Three electrons in a harmonic trap with a dimple, in one dimension

Three electrons (ħ = m = 1) move in the continuum on the whole line, in the potential v(x) = 0.25x² − exp(−(x − 0.5)²/0.25). They have the softened Coulomb repulsion w(r) = 2/√(r² + 0.0625). E is the lowest doublet, and E′ the lowest quartet.

Bounds, including those on v, orbital energies and Onsager's cost, are rounded outwards (lower ones down, upper ones up). Gaps come from the printed numbers.

Cutting the line at ±6 with Neumann conditions can only lower E, and v ≥ 8.999 outside. With one, two or three electrons out there, their repulsion dropped and the rest bounded as below, the energy is at least 2.040 + 8.999 = 11.039, −0.052 + 2 × 8.999 = 17.946 or 3 × 8.999 = 26.997. So a lower bound for |x| < 6 holds on the whole line, up to 11.039.

Inside the cuts, orbitals 1 to 5 have energies of at least −0.052, 0.945, 1.679, 2.378, 3.114. Dropping w gives E ≥ −2 × 0.052 + 0.945 = 0.841.

Onsager: w is positive definite, so the three electrons with countercharges 0.5, 0.7 and 0.4 at −2, 0.25 and 2 have energy ≥ 0, self-terms included. In place of their repulsion, v gains 0.5w(|x + 2|) + 0.7w(|x − 0.25|) + 0.4w(|x − 2|), at a cost of ½(3 + 0.5² + 0.7² + 0.4²)w(0) + 0.28w(1.75) + 0.35w(2.25) + 0.2w(4) ≤ 16.326. The new levels inside the cuts give E ≥ 2 × 3.500 + 3.953 − 16.326 = −5.373, worse than dropping w.

A preliminary trial state gives E ≤ 5.72. Bazley's inequality w ≥ P[P(w + c)⁻¹P]⁻¹P − c holds for any projection P and shift c > 0. If P keeps the orbital products with energy under the cutoff 5.72 + 3c, all others stay at or above 5.72, and a finite matrix gives the bound. Projected singly, the pairs in the orbitals (1,1,2), even or odd under exchange, would trade means for harmonic means:
pair | number | ⟨w⟩ | 1/⟨1/(w + 0.5)⟩ − 0.5
(1,1) even | 1 | 3.568 | 2.559
(1,2) odd | 1.5 | 2.178 − 0.763 ≈ 1.415 | 1.206
(1,2) even | 0.5 | 2.178 + 0.763 ≈ 2.941 | 1.980
First order is about 0.841 + 3.568 + 1.5 × 1.415 + 0.5 × 2.941 ≈ 8.002. The cutoff 7.22 keeps 73 doublets and gives 5.688. The best trial state's main configurations in the first eight orbitals have these uncertified weights.
orbitals | energy | in that matrix's lowest state | in the best trial state
(1,2,3) | −0.052 + 0.945 + 1.679 = 2.572 | 0.2793 | 0.2861
(1,1,2) | −2 × 0.052 + 0.945 = 0.841 | 0.2859 | 0.2647
(1,1,4) | −2 × 0.052 + 2.378 = 2.274 | 0.1422 | 0.1400
(1,3,4) | −0.052 + 1.679 + 2.378 = 4.005 | 0.1278 | 0.1383
(1,2,4) | −0.052 + 0.945 + 2.378 = 3.271 | 0.0299 | 0.0304
(1,2,5) | −0.052 + 0.945 + 3.114 = 4.007 | 0.0281 | 0.0302
(2,3,3) | 0.945 + 2 × 1.679 = 4.303 | 0.0178 | 0.0190
all others | – | 0.0890 | 0.0913

Rayleigh–Ritz with walls at ±6 gives upper bounds, and gaps are relative to w's effect, 4.87.
c | cutoff | Neumann states | lower | upper | gap | time
0.5 | 7.22 | 73 | 5.688 | 5.718 | 0.62% | 60 ms
1.5 | 10.22 | 190 | 5.698 | 5.713 | 0.31% | 90 ms
3 | 14.72 | 516 | 5.7036 | 5.7102 | 0.14% | 0.22 s
5 | 20.72 | 1281 | 5.7061 | 5.7092 | 0.064% | 1.1 s
At the fixed cutoff 14.72, c = 0.15 gives 5.6974, c = 1.5 gives 5.7015, c = 3 gives 5.7036 and c = 3.3 gives only the omitted states' 14.72 − 3 × 3.3 = 4.82. Altogether 5.7061 ≤ E ≤ 5.7092.

The same method encloses the other state.
state | bound without w (inside the cuts) | main orbitals and weight | lower | upper | minus E
lowest quartet | 2.572 | (1,2,3), 70% | 5.85416 | 5.85513 | [0.14496, 0.14903]

Other repulsions give:
w | E | E′ − E
0.2/√(r² + 0.0625) | [1.5290, 1.5329] | [1.42004, 1.42418]
0.5/√(r² + 0.0625) | [2.459, 2.473] | [1.02402, 1.03895]
1/√(r² + 0.0625) | [3.772, 3.792] | [0.5515, 0.5735]
3/√(r² + 0.0625) | [7.1394, 7.1409] | [0.0409, 0.0437]